Casimir inequalities for the spin-(3/2, 3/2, ½, ½) Heisenberg chain of linked squares

Each cell n ∈ ℤ has spins aₙ, bₙ, cₙ and dₙ of lengths 3/2, 3/2, ½ and ½ (ħ = 1), and

H = Σₙ [4 (aₙ·bₙ + aₙ·cₙ + bₙ·dₙ + cₙ·dₙ) + dₙ·aₙ₊₁].

Bound the ground-state energy per cell, e, in exact rationals by adding angular momenta.

Bounds and percentage ranges are rounded outwards (lower ends down, upper ends up). The gap and percentages come from the printed bounds.

Averaged over n, let x = ⟨aₙ·bₙ⟩, y = ⟨aₙ·cₙ⟩, z = ⟨bₙ·dₙ⟩, u = ⟨cₙ·dₙ⟩ and v = ⟨dₙ·aₙ₊₁⟩, so that e = 4x + 4y + 4z + 4u + v. A block here is two groups of spins, with one coupling inside each and one between them. The pairs in a group of total length A add up to [A(A + 1) − Σs(s + 1)]/2, and groups of lengths A ≥ B have a scalar product in [−B(A + 1), AB]. A block's lowest level is a linear inequality on the means, and a linear program combines these.

Single bonds give x ≥ −15/4, y ≥ −5/4, z ≥ −5/4, u ≥ −3/4 and v ≥ −5/4, so e ≥ −15 − 5 − 5 − 3 − 5/4 = −117/4 = −29.25.

Blocks of three spins:
- a₁·(b₁ + c₁) ≥ −3/2×(2 + 1), so x + y ≥ −9/2 (the last optimum had −5).
- d₁·(b₁ + c₁) ≥ −½×(2 + 1), so z + u ≥ −3/2 (was −2).
- d₁·(b₁ + a₂) ≥ −½×(3 + 1), so z + v ≥ −2 (was −5/2).
- d₁·(c₁ + a₂) ≥ −½×(2 + 1), so u + v ≥ −3/2 (was −2).
Then e = 4(x + y) + (7/2)(z + u) + (1/2)(z + v) + (1/2)(u + v) ≥ −18 − 21/4 − 1 − 3/4 = −25. An optimal point is x = −7/2, y = −1, z = −1, u = −1/2, v = −1.

Blocks of four spins:
- d₁·(b₁ + c₁ + a₂) ≥ −½×(7/2 + 1), so z + u + v ≥ −9/4 (was −5/2).
Then e = 4(x + y) + 3(z + u) + (z + u + v) ≥ −18 − 9/2 − 9/4 = −99/4 = −24.75. An optimal point is x = −15/4, y = −3/4, z = −3/4, u = −3/4, v = −3/4. Such blocks of five or six gain nothing in x, y, z, u and v alone.

All two-group blocks of up to six among seven consecutive spins (ordered a₁, b₁, c₁, d₁, a₂, …), with 24 unknowns, stay at −99/4.

From above, take products of blocks in which two groups at full length are coupled to their least total spin. The projection theorem gives the moments, and a bond between blocks has their product. Periods of 1 and 2 cells were searched.
- Single spins, repeated every two cells: point a₁, d₁, b₂, c₂ up and b₁, c₁, a₂, d₂ down. Then x = −9/4, y = −3/4, z = −3/4, u = −1/4 and v = −3/4, so e ≤ −67/4 = −16.75.
- Pairs, repeated every cell: couple a₁ with b₁ to a singlet, so that ⟨a₁·b₁⟩ = −15/4; couple c₁ with d₁ to a singlet, so that ⟨c₁·d₁⟩ = −3/4. Then x = −15/4, y = 0, z = 0, u = −3/4 and v = 0, so e ≤ −18.
- Up to five spins, repeated every cell: couple a₁ + d₁ (spin 2) with b₁ + c₁ (spin 2) to a singlet, so that, for example, ⟨a₁·b₁⟩ = −27/8, ⟨a₁·c₁⟩ = −9/8 and ⟨c₁·d₁⟩ = −3/8. Then x = −27/8, y = −9/8, z = −9/8, u = −3/8 and v = 0, so e ≤ −24.

Numerically, weighted clusters of 9 spins certify e ≥ −24.098 (0.1 s for the best cluster tried), and a matrix-product state of bond dimension 32 certifies e ≤ −24.086 (0.6 s). The gap between the rational bounds −99/4 and −24 is 0.750, about 3.1% of |e| ≈ 24.086. By the numerical bounds, the rational lower bound's own error is 86 to 89% of that gap.

The matrix-product state has x = −3.36719, y = −1.12240, z = −1.11606, u = −0.37202 and v = −0.17630 (uncertified). Its excess over −99/4 is the sum of each inequality's slack times its multiplier:

inequality | slack | multiplier | product
x + y ≥ −9/2 | 0.01041 | 4 | 0.0416
z + u ≥ −3/2 | 0.01192 | 3 | 0.0358
z + u + v ≥ −9/4 | 0.58562 | 1 | 0.5856

These products, from the rounded means, add up to 0.6630.

With coupling J on the v bonds, e = 4x + 4y + 4z + 4u + Jv. Other blocks then matter too:
- a₂·(d₁ + b₂ + c₂) ≥ −3/2×(5/2 + 1), so x + y + v ≥ −21/4.

J | optimal x, y, z, u, v | e ≥
0 to 8 | −15/4, −3/4, −3/4, −3/4, −3/4 | −24 − (3/4)J
8 to 16 | −13/4, −3/4, −3/4, −1/4, −5/4 | −20 − (5/4)J